Order of two Bloch levels at Γ in a face-centred cubic lattice with space group Fd3̄m

A particle in the infinite continuum has H = −∇² + V, with

V = 0.8 C₁ + 2.5 C₂
C₁ = cos(3x + y + z) + cos(3x + y − z) + cos(3x − y + z) − cos(3x − y − z) + cyclic
C₂ = cos 2x cos 2y cos 2z

Lengths are in units of a/2π and energies of (2πħ/a)²/2m, for a cube of side a. Reciprocal vectors G = (h, j, l) have integer entries that are all even or all odd, and |G|² = h² + j² + l².

At Bloch vector k = (0, 0, 0), sector A is even under (x, y, z) → (z, y, x) and (−y + π/2, −x + π/2, z), and odd under (−x, y + π/2, z + π/2). Sector B is even under (x + π/2, y + π/2, −z) and (−y + π/2, −x + π/2, z), and odd under (−x, y + π/2, z + π/2). Bound their lowest levels, E_A and E_B, and Δ = E_B − E_A. “+ cyclic” adds the two images, under x → y → z → x, of all the terms before it in its sum.

Bounds are rounded outwards (lower ones down, upper ones up), and each term in a sum's upper bound is rounded up. Percentages and bounds on Δ come from the printed numbers.

Term by term V ≥ −(0.8×12 + 2.5×1) = −12.1, and subdividing the cell proves V ≥ v = −6.79.

Sector A has symmetrized waves of kinetic energy 3, 4, 11, …, of which eight are needed.

function | kinetic energy t | mean square
f₁ = sin(x + y) cos z + cos(x − y) sin z | 3 | 1/2
f₂ = sin 2x + sin 2y + sin 2z | 4 | 3/2
f₃ = sin(3x + y + z) − sin(3x + y − z) − sin(3x − y + z) − sin(3x − y − z) + cyclic | 11 | 6
f₄ = sin 2x sin 2y sin 2z | 12 | 1/8
f₅ = sin(3x + 3y + z) + sin(3x + 3y − z) − sin(3x − 3y + z) + sin(3x − 3y − z) + cyclic | 19 | 6
f₆ = cos 4x sin 2y + cos 4x sin 2z + cyclic | 20 | 3/2
f₇ = sin 4x cos 2y cos 2z + cyclic | 24 | 3/8
f₈ = sin(3x + 3y) cos 3z + cos(3x − 3y) sin 3z | 27 | 1/2

C₁f₁ = −f₂ − 3 f₄ + f₆ + f₇
C₂f₁ = −(1/8) f₁ − (1/16) f₃ + (1/16) f₅ + (1/8) f₈
Vf₁ = −0.3125 f₁ − 0.8 f₂ − 0.15625 f₃ − 2.4 f₄ + 0.15625 f₅ + 0.8 f₆ + 0.8 f₇ + 0.3125 f₈

So f₁ has energy θ = 3 − 0.3125 = 2.6875, and squared couplings (after normalization) w₂ = 0.8²×3 = 1.92, w₃ = 0.15625²×12 = 75/256, w₄ = 2.4²/4 = 1.44, w₅ = 0.15625²×12 = 75/256, w₆ = 0.8²×3 = 1.92, w₇ = 0.8²×(3/4) = 0.48 and w₈ = 0.3125² = 25/256. W = V − v is nonnegative with mean 6.4775 in f₁, so Cauchy–Schwarz gives W ≥ |Wf₁⟩⟨Wf₁|/⟨f₁, Wf₁⟩ (Aronszajn). This rank-one term lifts the lowest level of −∇² + v from −3.79 to at least E, for any E between that and the next level, −2.79, at which Σ w/(t + v − E) ≤ 6.4775²/(E + 3.79) − 6.4775. At E = −2.85 the left side is 1.92/0.06 + (75/256)/7.06 + 1.44/8.06 + (75/256)/15.06 + 1.92/16.06 + 0.48/20.06 + (25/256)/23.06 ≤ 32.000 + 0.042 + 0.179 + 0.020 + 0.120 + 0.024 + 0.005 = 32.390 and the right is at least 38.158, so E_A ≥ −2.85. V averages 0 in f₂, so f₁ + u f₂ has energy (2.6875 − 4.8 u + 12 u²)/(1 + 3 u²), and u = 0.37 gives E_A ≤ 1.82.

Sector B starts at t = 3, 4, 8, …, of which 13 are needed.

function | t | mean square
g₁ = sin(x + y) sin z − cos(x − y) cos z | 3 | 1/2
g₂ = cos 2z | 4 | 1/2
g₃ = cos 2x cos 2y | 8 | 1/4
g₄ = cos(3x + y) cos z + sin(3x − y) sin z + cos(x + 3y) cos z − sin(x − 3y) sin z | 11 | 1
g₅ = sin(x + y) sin 3z + cos(x − y) cos 3z | 11 | 1/2
g₆ = sin 2x sin 2y cos 2z | 12 | 1/8
g₇ = sin(3x + 3y) sin z + cos(3x − 3y) cos z | 19 | 1/2
g₈ = cos(3x + y) cos 3z − sin(3x − y) sin 3z + cos(x + 3y) cos 3z + sin(x − 3y) sin 3z | 19 | 1
g₉ = cos 4x cos 2z + cos 4y cos 2z | 20 | 1/2
g₁₀ = sin 2x sin 4z + sin 2y sin 4z | 20 | 1/2
g₁₁ = sin 4x cos 2y sin 2z + cos 2x sin 4y sin 2z | 24 | 1/4
g₁₂ = cos 2x cos 2y cos 4z | 24 | 1/8
g₁₃ = sin(3x + 3y) sin 3z − cos(3x − 3y) cos 3z | 27 | 1/2

C₁g₁ = −g₂ − 2 g₃ + g₆ − g₉ + g₁₀ + g₁₁ − g₁₂
C₂g₁ = (1/8) g₁ − (1/8) g₄ − (1/8) g₅ − (1/8) g₇ − (1/8) g₈ + (1/8) g₁₃
Vg₁ = 0.3125 g₁ − 0.8 g₂ − 1.6 g₃ − 0.3125 g₄ − 0.3125 g₅ + 0.8 g₆ − 0.3125 g₇ − 0.3125 g₈ − 0.8 g₉ + 0.8 g₁₀ + 0.8 g₁₁ − 0.8 g₁₂ + 0.3125 g₁₃

Here θ = 3 + 0.3125 = 3.3125, and w₂ = 0.8² = 0.64, w₃ = 1.6²/2 = 1.28, w₄ = 0.3125²×2 = 0.1953125, w₅ = 0.3125² = 25/256, w₆ = 0.8²/4 = 0.16, w₇ = 0.3125² = 25/256, w₈ = 0.3125²×2 = 0.1953125, w₉ = 0.8² = 0.64, w₁₀ = 0.8² = 0.64, w₁₁ = 0.8²/2 = 0.32, w₁₂ = 0.8²/4 = 0.16 and w₁₃ = 0.3125² = 25/256. Now W has mean 7.1025, and E = −2.81 lies between −3.79 and −2.79. The sum is 0.64/0.02 + 1.28/4.02 + (75/256)/7.02 + 0.16/8.02 + (75/256)/15.02 + 1.28/16.02 + 0.48/20.02 + (25/256)/23.02 ≤ 32.000 + 0.319 + 0.042 + 0.020 + 0.020 + 0.080 + 0.024 + 0.005 = 32.510, against 7.1025²/0.98 − 7.1025 ≥ 44.372, so E_B ≥ −2.81. V averages 0 in g₂, so g₁ + u g₂ has energy (3.3125 − 1.6 u + 4 u²)/(1 + u²), and u = 0.66 gives E_B ≤ 2.79.

So far −4.63 ≤ Δ ≤ 5.64, which leaves the order open. Now let P project on a sector's n functions of least kinetic energy, listed above or not. Ritz's upper bound ignores the rest. Schur's lower bound keeps the couplings to them, but lowers V to −6.79 among them. Aronszajn's lowers W = V + 6.79 ≥ 0 to WP(PWP)⁻¹PW, and also bounds the second level, which Temple's inequality needs.

sector | n | Ritz (upper) | Schur | Aronszajn | Temple | (upper − best lower)/splitting | time
A | 1 | 2.69 | −3.15 | −2.85 | no bound | 457% | 4 ms
A | 3 | 1.79 | 1.13 | 1.23 | −0.51 | 46% | 4 ms
A | 7 | 1.444 | 1.423 | 1.424 | 1.291 | 1.6% | 4 ms
A | 17 | 1.42877 | 1.42814 | 1.42815 | 1.41876 | 0.051% | 5 ms
A | 39 | 1.42822805 | 1.42822776 | 1.42822776 | 1.42821858 | 2.4×10⁻⁵% | 9 ms
B | 1 | 3.32 | −2.91 | −2.81 | no bound | 506% | 5 ms
B | 3 | 2.74 | 2.49 | 2.50 | −1.07 | 20% | 5 ms
B | 8 | 2.703 | 2.600 | 2.604 | 1.608 | 8.2% | 5 ms
B | 19 | 2.64100 | 2.64059 | 2.64059 | 2.62922 | 0.034% | 6 ms
B | 42 | 2.6406721 | 2.6406669 | 2.6406669 | 2.6404112 | 0.00043% | 10 ms

Hence 1.21243885 ≤ Δ ≤ 1.21244434, and A is lower. Among all the levels at this k (uncertified), E_A is band 2 and E_B is shared by bands 7 to 9.

First-order perturbation theory gives Δ = 0.625. Second order gives 2.6875 − 1.92/1 − (75/256)/8 − 1.44/9 − (75/256)/16 − 1.92/17 − 0.48/21 − (25/256)/24 ≈ 0.413 for A, which is provably too low, by about 84% of |Δ|. For B it gives 3.3125 − 0.64/1 − 1.28/5 − (75/256)/8 − 0.16/9 − (75/256)/16 − 1.28/17 − 0.48/21 − (25/256)/24 ≈ 2.242, which is provably too low, by about 33% of |Δ|.

Against E_B ≈ 2.6407, at n = 8 the Ritz value, 2.7030, is 0.0623 too high and the Schur bound, 2.6009, is 0.0398 too low. The omitted part of the state has mean kinetic energy 21 and mean potential 0.5 (uncertified), where the bound assumes −6.79. Giving every omitted function the least of their kinetic energies, 20, makes the Schur bound 2.5868, which multiplies its error by 1.4. Using the floor −12.1 instead makes the Schur bound 2.5104, which multiplies its error by 3.3.